Lehmann's bounds on two ¹Ag levels of Li₂H₂⁶⁺ (R × 3R/2 rectangle, R = 1.25 bohr)

Two electrons move in the continuum around fixed nuclei: Li(1), H(1), Li(2) and H(2) go round a rectangle, whose side Li(1)–H(1) is R and whose side H(1)–Li(2) is 3R/2, where R = 1.25. In atomic units Ĥ = h₁ + h₂ + 1/r₁₂, with h = −∇²/2 − 3/r_Li(1) − 1/r_H(1) − 3/r_Li(2) − 1/r_H(2). Energies omit the nuclear repulsion, 2·3/1.25 + 2·3/1.875 + 1/2.2535 + 9/2.2535 ≈ 12.438. The point group is C2h, with Li(1) at (1.13, 0, 0), H(1) at (0.43, 1.04, 0), Li(2) at (−1.13, 0, 0) and H(2) at (−0.43, −1.04, 0). In the sector ¹Ag (totally symmetric), the levels are E₀ ≤ E₁ ≤ …, with each multiplet counted once. Enclose the lowest few together.

Energy bounds are rounded outwards (lower ones and ρ down, upper ones up), and certified gaps are rounded up. The height above E₀ and its percentage come from the printed bounds.

The states of h below −1.49 are counted by the eigenvalues above 1 of its Birman–Schwinger kernel. Expanding that in 2024 Sturmians, with a bound on the rest, shows that eigenvalue number 29 is at most 0.978, so there are only 28: 9×ag + 10×bu + 5×au + 4×bg. Gaussian orbitals |i⟩ approximate those, and 3×bu + au + 3×ag + bg more allow for correlation. Bounds on their residuals prove h ≥ Σ eᵢ|i⟩⟨i| − 1.49(1 − P), where P projects on all 36. These are the main ones used below, with their radius about the centre of charge, their mean inverse distance from each kind of centre (which shows where they sit) and their e:

orbital | √⟨r²⟩ | ⟨1/r_Li(1)⟩ | ⟨1/r_H(1)⟩ | e
1ag | 1.19 | 1.66 | 0.71 | −7.286
1bu | 1.23 | 1.75 | 0.68 | −7.144
2ag | 1.19 | 0.94 | 0.91 | −4.468
2bu | 1.39 | 0.70 | 1.00 | −4.274
3ag | 1.7 | 0.70 | 0.77 | −3.394
4ag | 2.0 | 0.62 | 0.53 | −3.102
3bu | 2.3 | 0.64 | 0.47 | −2.893

Without repulsion a configuration has its bare energy, the sum of its e. A state with an electron outside P is only known to lie above −7.286 − 1.49 = −8.776, a ceiling on every bound from these orbitals. Bazley's projection restores part of the repulsion: by Cauchy–Schwarz, 1/r₁₂ is at least the operator that is (Q r₁₂ Q)⁻¹ on a set Q of configurations and 0 elsewhere, so that replacement lowers every level.

Alone in Q, a configuration is lifted by 1/⟨r₁₂⟩, which is less than its true ⟨1/r₁₂⟩, while the others stay at their bare energies. The lowest few are:

sector | configuration | bare | ⟨r₁₂⟩ | bare + 1/⟨r₁₂⟩ | ⟨1/r₁₂⟩
¹Ag | (1ag)² | −7.286 − 7.286 = −14.572 | 1.467 | −13.89 | 1.13
¹Ag | (1bu)² | −7.144 − 7.144 = −14.288 | 1.497 | −13.62 | 1.19
¹Ag | 1ag 2ag | −7.286 − 4.468 = −11.754 | 1.515 | −11.09 | 0.944
¹Ag | 1bu 2bu | −7.144 − 4.274 = −11.418 | 1.733 | −10.84 | 0.720
¹Ag | 1ag 3ag | −7.286 − 3.394 = −10.680 | 1.872 | −10.15 | 0.740
¹Ag | 1ag 4ag | −7.286 − 3.102 = −10.388 | 2.153 | −9.92 | 0.635
¹Ag | 1bu 3bu | −7.144 − 2.893 = −10.037 | 2.354 | −9.61 | 0.626

That projection supplies a ρ ≤ Eₙ. Take the lowest n Ritz functions ψ of K correlated Gaussians, with upper bounds λ and residuals r = (Ĥ − λ)ψ. If their matrix of (Ĥ − x)(Ĥ − ρ) has k negative eigenvalues, then at least k levels lie between x and ρ, so Eₙ₋ₖ > x. That is Lehmann's bound. Even with half its kinetic energy, h is certified to stay above −14. So with T the electrons' kinetic energy and any s > 0, Ĥ + c ≥ (T + s)/2 for c = 28 + s/2. Dividing the product by Ĥ + c gives a weighted bound, in which (ρ + c)μ takes the place of ‖r‖² when x is near λ, for a certified μ ≥ 2⟨r|(T + s)⁻¹|r⟩. For comparison, "one by one" estimates the gap from applying that to single functions from the top down, each taking as its ρ the better of the result for the level above and Bazley's bound on it.

¹Ag has 12·13/2 (ag⊗ag) + 13·14/2 (bu⊗bu) + 6·7/2 (au⊗au) + 5·6/2 (bg⊗bg) = 205 configurations. With Q made from the lowest orbitals:

orbitals | size of Q | E₀ ≥ | E₁ ≥ | E₂ ≥
1 | 1 | −14.288 | −13.891 | −11.754
2 | 2 | −13.999 | −13.066 | −11.754
3 | 4 | −13.996 | −13.027 | −11.418
4 | 6 | −13.995 | −13.024 | −11.044
6 | 10 | −13.992 | −13.020 | −11.039
9 | 18 | −13.988 | −12.994 | −11.036
13 | 34 | −13.987 | −12.987 | −11.009
28 | 125 | −13.985 | −12.966 | −10.993
32 | 163 | −13.983 | −12.938 | −10.985
36 | 205 | −13.981 | −12.876 | −10.967

Take n = 2, ρ = −10.967, s = 5 and c = 30.5. In brackets is each Ritz value's gap to its weighted lower bound, with both rounded outwards:

K | λ₀ | λ₁ | seconds
8 | −13.887 (0.953) | −12.672 (0.973) | 0.6
16 | −13.951 (0.180) | −12.706 (0.298) | 1.1
32 | −13.962 (0.030) | −12.718 (0.082) | 2.6
64 | −13.9644 (0.0041) | −12.720 (0.013) | 8.2
128 | −13.96467 (0.00053) | −12.7211 (0.0016) | 27
256 | −13.964699 (0.000063) | −12.72122 (0.00018) | 98

At K = 256, the certified gaps compare with the estimates from the matrix's diagonal alone:

level | ‖r‖²/(ρ − λ) | unweighted gap | μ(ρ + c)/(ρ − λ) | weighted gap | one by one
E₀ | 0.478/2.997699 ≈ 0.16 | 0.17 | 9.48×10⁻⁶·19.533/2.997699 ≈ 6.2×10⁻⁵ | 0.000063 | 0.00014
E₁ | 0.627/1.75422 ≈ 0.36 | 0.36 | 1.52×10⁻⁵·19.533/1.75422 ≈ 0.00017 | 0.00018 | 0.00017

level | leading configurations (uncertified) | best enclosure | height above E₀
E₀ | (1ag)² 62%, (1bu)² 37% | [−13.964762, −13.964699] | —
E₁ | (1bu)² 59%, (1ag)² 36% | [−12.72140, −12.72122] | [1.243299, 1.243542] (±0.0098%)